LiHe⁴⁺ at a bond length of 2.5: bounding the mean distance from the nucleus of charge 3 from both sides by a moment bootstrap

An electron moves around two fixed nuclei on the z axis: A, of charge 3, at z = −1.25, and B, of charge 2, at z = 1.25. Its distances are a from A and b from B. E is the ground-state energy. In atomic units, without the constant Coulomb energy between A and B,
  H = −∇²/2 + V, with V = −3/a − 2/b.
Take it as known from a trial state that E ≤ −5.30329. The trial state's other means are not bounds, however. The task is to bound the mean distance from the nucleus of charge 3 in the exact state, without a basis set.

Use the prolate spheroidal coordinates λ = 2(a + b)/5 and μ = 2(a − b)/5, and let p = λ² − μ², so that λ ≥ 1, −1 ≤ μ ≤ 1 and V = 4μ/(5p) − 4λ/p. The lowest state is unique and has no nodes, so it is a function of λ and μ. With Δ = ∇²,
  |∇λ|² = 16(λ² − 1)/(25p), |∇μ|² = 16(1 − μ²)/(25p), ∇λ·∇μ = 0, Δλ = 32λ/(25p), Δμ = −32μ/(25p).
The quantity to bound is the mean of O = 5λ/4 + 5μ/4. In the trial state, which comes from a large variational calculation, this mean is about 0.502 (computed).

Let ψ be the lowest state, ⟨X⟩ the mean of X with weight |ψ|², and g = ∇ ln ψ. For any function f, ⟨f(H − E)⟩ = 0, which after integrating by parts reads
  ⟨f|g|²/2 + f(V − E) − Δf/4⟩ = 0.
For any vector field Y, integrating by parts gives
  ⟨Y·g + div Y/2⟩ = 0,
where div(h∇v) = ∇h·∇v + hΔv. Here Y and ∇f must stay bounded near the charges, have no jumps, and grow at most like a power, so that no boundary term is left. The bootstrap keeps a few of these identities, forgets that they come from a wave function, and allows any probability distribution of the configuration and of g that satisfies them. The bound is the most extreme mean of any allowed distribution. An identity that this distribution already satisfies can't improve it alone. One that it violates may not either, if other distributions tie with it. To prove a bound, add the identities with multipliers, so that f and Y become sums. Completing the square in g gives
  ⟨f(V − E) − Δf/4 + div Y/2 − |Y|²/(2f)⟩ ≤ 0, provided that f ≥ 0.
As f ≥ 0, this stays true with E raised to −5.30329. Call the function in these brackets U. Then if O + U ≥ C everywhere, ⟨O⟩ ≥ C, and if O − U ≤ C everywhere, ⟨O⟩ ≤ C. “Proved” means that this was verified rigorously for all configurations by Bernstein subdivision. Proved bounds are rounded outwards. Limits are for ε → 0⁺, and a vanishing probability can still add to a mean that is large there. The distributions are rounded, so they meet even the kept identities only to within about 3% of their terms.

Each round scans a list of 27 simple identities (26 for the upper bound) for single additions, taking each f with its matching Y. It also looks for groups, by adding all the identities up to some degree and, if they gain, dropping the least useful in turn. It sets aside additions that gain too little, are numerically doubtful, or would bring more than 6 new identities or 14 in all. Of the rest it keeps the one with the largest estimate of ln(old gap/new gap)/(n + 1), even if another has a better bound. Here n is the number of identities added, and the gap is to the trial state's mean of O. Any other additions shown are picked afterwards, and only if their bounds are worse and don't nearly tie. The tests on the distributions also come afterwards, and play no part in the choice.

First the lower bound. Start with (1) and (2):
  (1) f = 1: ⟨|g|²⟩/2 + 4⟨μ/p⟩/5 − 4⟨λ/p⟩ − E = 0.
  (2) Y = ∇λ: ⟨∇λ·g⟩ + 16⟨λ/p⟩/25 = 0.
With f = 0.0007 and Y = 0.01∇λ, ⟨O⟩ ≥ 0.04 is proved.

Round 1. Some of the candidate identities:
  (3) f = λ²: ⟨λ²|g|²⟩/2 + 8⟨1/p⟩/25 − 24⟨λ²/p⟩/25 − 4⟨λ³/p⟩ + 4⟨λ²μ/p⟩/5 − E⟨λ²⟩ = 0.
  (4) Y = λ²∇λ: ⟨λ²∇λ·g⟩ + 32⟨λ³/p⟩/25 − 16⟨λ/p⟩/25 = 0.
  (5) Y = μ∇μ: ⟨μ∇μ·g⟩ + 8⟨1/p⟩/25 − 24⟨μ²/p⟩/25 = 0.
  (6) f = μ: ⟨μ|g|²⟩/2 + 8⟨μ/p⟩/25 − 4⟨λμ/p⟩ + 4⟨μ²/p⟩/5 − E⟨μ⟩ = 0.
  (7) Y = μ∇λ: ⟨μ∇λ·g⟩ + 16⟨λμ/p⟩/25 = 0.
  (8) Y = ∇μ: ⟨∇μ·g⟩ − 16⟨μ/p⟩/25 = 0.
Adding identities to those kept so far would give (computed):
  (3) and (4): no gain (meaning under about 1% of what is left to gain)
  (5): ⟨O⟩ ≥ 0.23
  (6) and (7): no gain
  (8): ⟨O⟩ ≥ 0.11
Keep (5). With f = 0.06 and Y = 0.3∇λ − 0.3μ∇μ, ⟨O⟩ ≥ 0.22 is proved.

Round 2. Some of the candidate identities:
  (9) Y = λ∇μ: ⟨λ∇μ·g⟩ − 16⟨λμ/p⟩/25 = 0.
  (10) f = λ: ⟨λ|g|²⟩/2 − 8⟨λ/p⟩/25 − 4⟨λ²/p⟩ + 4⟨λμ/p⟩/5 − E⟨λ⟩ = 0.
  (11) Y = λ∇λ: ⟨λ∇λ·g⟩ + 24⟨λ²/p⟩/25 − 8⟨1/p⟩/25 = 0.
Adding identities to those kept so far would give (computed):
  (9): ⟨O⟩ ≥ 0.262
  (6), (7), (9), (10) and (11): ⟨O⟩ ≥ 0.431
  (10) and (11): ⟨O⟩ ≥ 0.256
Keep (6), (7), (9), (10) and (11). Leaving one of them out would give, for example (computed):
  (6), (7), (10) and (11) alone: ⟨O⟩ ≥ 0.287
  (6), (7), (9) and (10) alone: ⟨O⟩ ≥ 0.357
With f = 0.4877 + 0.4593λ − 0.932μ and Y = (1.652 + 2.3λ − 3.5μ)∇λ + (3λ − 3.41μ)∇μ, ⟨O⟩ ≥ 0.429 is proved.
The allowed distribution with the smallest ⟨O⟩ is left out, because once rounded it would make an addition that gains look useless.

Round 3. Some of the candidate identities:
  (12) f = λμ: ⟨λμ|g|²⟩/2 + 4⟨λμ²/p⟩/5 − 4⟨λ²μ/p⟩ − E⟨λμ⟩ = 0.
  (13) Y = λμ∇λ: ⟨λμ∇λ·g⟩ + 24⟨λ²μ/p⟩/25 − 8⟨μ/p⟩/25 = 0.
  (14) Y = μ²∇μ: ⟨μ²∇μ·g⟩ + 16⟨μ/p⟩/25 − 32⟨μ³/p⟩/25 = 0.
  (15) Y = μ²∇λ: ⟨μ²∇λ·g⟩ + 16⟨λμ²/p⟩/25 = 0.
Adding identities to those kept so far would give (computed):
  (12) and (13): ⟨O⟩ ≥ 0.446
  (14): ⟨O⟩ ≥ 0.456
  (8): no gain
  (15): ⟨O⟩ ≥ 0.434
Keep (14). With f = 0.2767 + 0.293λ − 0.53μ and Y = (0.88 + 1.6λ − 1.9μ)∇λ + (2λ − 1.92μ − 0.15μ²)∇μ, ⟨O⟩ ≥ 0.454 is proved.
The allowed distribution with the smallest ⟨O⟩ is about this one (computed), which no wave function has:
  probability 0.75 at λ = 1.125, μ = −0.76 (0.46 from A), with g = −4.09∇λ − 3.59∇μ
  probability 0.25 at λ = 1.137, μ = −1 (on the axis, 0.17 from A), with g = −4.03∇λ − 3.55∇μ
  probability 0.05ε at λ = 1/ε + 1, μ = 1 (far away, on the axis, on the side of B), with g = −5.46∇λ − 6.83∇μ

Round 4. Some of the candidate identities, tested on this distribution with E = −5.30329:
  (3) as above.
    Here the left side tends to +∞.
  (4) as above.
    Here the left side tends to −∞.
  (8) as above.
    Here the left side is −1.06 + 1.08 ≈ 0.02.
  (13) as above.
    Here the left side is 1.21 − 2.07 + 0.54 ≈ −0.32.
  (15) as above.
    Here the left side is −1.08 + 1.07 ≈ −0.01.
Adding identities to those kept so far would give (computed):
  (3) and (4): ⟨O⟩ ≥ 0.475
  (8): ⟨O⟩ ≥ 0.458
  (13): no gain
  (15): ⟨O⟩ ≥ 0.457
Keep (3) and (4). With f = 0.3113 + 0.167λ − 0.481μ + 0.006λ² and Y = (0.736 + 1.3λ − 1.8μ − 0.02λ²)∇λ + (1.7λ − 1.723μ − 0.15μ²)∇μ, ⟨O⟩ ≥ 0.473 is proved.

Now the upper bound. Start with (1) and (2).
No bound is found with these alone, so the search first adds (5) and (10).
With f = 0.48 + 0.5λ and Y = 4∇λ − 4μ∇μ, ⟨O⟩ ≤ 1.43 is proved.
The allowed distribution with the largest ⟨O⟩ is about this one (computed), which no wave function has:
  probability 0.54 at λ = 1.076, μ = −0.89 (0.23 from A), with g = −3.93∇λ − 3.5∇μ
  probability 0.46 at λ = 1.377, μ = 0.82 (0.70 from B), with g = −3.42∇λ + 2.81∇μ

Round 1. Some of the candidate identities, tested on this distribution with E = −5.30329:
  (8) as above.
    Here the left side is −0.466 + 0.644 ≈ 0.178.
  (6) as above.
    Here the left side is −0.81 − 0.32 + 3.96 + 1.14 − 0.55 ≈ 3.42.
  (12) as above.
    Here the left side is −0.48 + 1.29 + 3.75 + 0.01 ≈ 4.57.
  (13) as above.
    Here the left side is −0.271 − 0.900 + 0.322 ≈ −0.849.
Adding identities to those kept so far would give (computed):
  (8): ⟨O⟩ ≤ 1.34
  (6): ⟨O⟩ ≤ 0.94
  (12) and (13): ⟨O⟩ ≤ 0.98
Keep (6). With f = 0.53 + 0.24λ + 0.17μ and Y = 2.6∇λ − 2.5μ∇μ, ⟨O⟩ ≤ 0.95 is proved.
The allowed distribution with the largest ⟨O⟩ is about this one (computed), which no wave function has:
  probability 0.79 at λ = 1.138, μ = −0.88 (0.32 from A), with g = −3.98∇λ − 3.37∇μ
  probability 0.21 at λ = 1.172, μ = 0.87 (0.38 from B), with g = −2.71∇λ + 2.27∇μ
  probability 0.13ε at λ = 1/ε + 1, μ = 1 (far away, on the axis, on the side of B), with g = 0

Round 2. Some of the candidate identities, tested on this distribution with E = −5.30329:
  (16) Y = λ²∇μ: ⟨λ²∇μ·g⟩ − 16⟨λ²μ/p⟩/25 = 0.
    Here the left side is −0.791 + 0.846 ≈ 0.055.
  (17) Y = μ³∇μ: ⟨μ³∇μ·g⟩ + 24⟨μ²/p⟩/25 − 8⟨μ⁴/p⟩/5 = 0.
    Here the left side is 0.58 + 1.38 − 1.77 ≈ 0.19.
  (13) as above.
    Here the left side is 0.92 − 1.27 + 0.33 ≈ −0.02.
  (9) as above.
    Here the left side is −0.699 + 0.750 ≈ 0.051.
  (8) as above.
    Here the left side is −0.618 + 0.665 ≈ 0.047.
Adding identities to those kept so far would give (computed):
  (16): no gain
  (17): ⟨O⟩ ≤ 0.73
  (13): no gain
  (9): no gain
  (8): no gain
Keep (17). With f = 0.56 + 0.24λ + 0.17μ and Y = 2.65∇λ + (1.2μ³ − 3.66μ)∇μ, ⟨O⟩ ≤ 0.74 is proved.
The allowed distribution with the largest ⟨O⟩ is about this one (computed), which no wave function has:
  probability 0.691 at λ = 1.106, μ = −0.78 (0.41 from A), with g = −3.82∇λ − 3.3∇μ
  probability 0.23 at λ = 1.185, μ = −1 (on the axis, 0.23 from A), with g = −3.93∇λ − 3.65∇μ
  probability 0.079 at λ = 1.35, μ = 1 (on the axis, 0.44 from B), with g = −2.51∇λ + 2.33∇μ
  probability 0.13ε at λ = 1/ε + 1, μ = 1 (far away, on the axis, on the side of B), with g = 0

Round 3. Some of the candidate identities, tested on this distribution with E = −5.30329:
  (3) as above.
    Here the left side tends to +∞.
  (4) as above.
    Here the left side is −1.79 + 3.63 − 1.31 ≈ 0.53.
  (9) as above.
    Here the left side is −1.03 + 0.97 ≈ −0.06.
  (8) as above.
    Here the left side is −0.930 + 0.864 ≈ −0.066.
Adding identities to those kept so far would give (computed):
  (3) and (4): ⟨O⟩ ≤ 0.653
  (9): no gain
  (8): no gain
Keep (3) and (4). With f = 0.788 + 0.04λ + 0.186μ + 0.03λ² and Y = (2.7 − 0.01λ²)∇λ + (1.3μ³ − 3.8μ)∇μ, ⟨O⟩ ≤ 0.657 is proved.
The allowed distribution with the largest ⟨O⟩ is about this one (computed), which no wave function has:
  probability 0.463 at λ = 1.192, μ = −0.77 (0.53 from A), with g = −3.65∇λ − 3.17∇μ
  probability 0.26 at λ = 1.303, μ = −1 (on the axis, 0.38 from A), with g = −3.81∇λ − 3.55∇μ
  probability 0.21 at λ = 1, μ = −0.78 (between A and B, 0.28 from A), with g = −3.77∇λ − 3.29∇μ
  probability 0.067 at λ = 2, μ = 1 (on the axis, 1.3 from B), with g = −2.27∇λ + 2.13∇μ
  probability 0.44ε at λ = 1, μ = ε − 1 (at A), with g = −4∇λ − 3.72∇μ
  probability 0.097ε at λ = 1 + ε, μ = 1 (at B), with g = −2.58∇λ + 2.39∇μ

Round 4. Some of the candidate identities, tested on this distribution with E = −5.30329:
  (9) as above.
    Here the left side is −0.993 + 0.988 ≈ −0.005.
  (16) as above.
    Here the left side is −1.10 + 1.12 ≈ 0.02.
  (14) as above.
    Here the left side is −0.54 − 0.88 + 1.32 ≈ −0.10.
  (8) as above.
    Here the left side is −0.904 + 0.877 ≈ −0.027.
  (7) as above.
    Here the left side is 0.960 − 0.988 ≈ −0.028.
Adding identities to those kept so far would give (computed):
  (9): no gain
  (16): no gain
  (14): ⟨O⟩ ≤ 0.646
  (8) and (14): ⟨O⟩ ≤ 0.525
  (8): no gain
  (7): no gain
Keep (8) and (14). With f = 2.2515 − 0.004λ + 0.17μ + 0.05λ² and Y = (8.061 + 0.09λ²)∇λ + (6 − 5.152μ − 5μ² − 1.8μ³)∇μ, ⟨O⟩ ≤ 0.527 is proved.

Together, 0.473 ≤ ⟨O⟩ ≤ 0.527.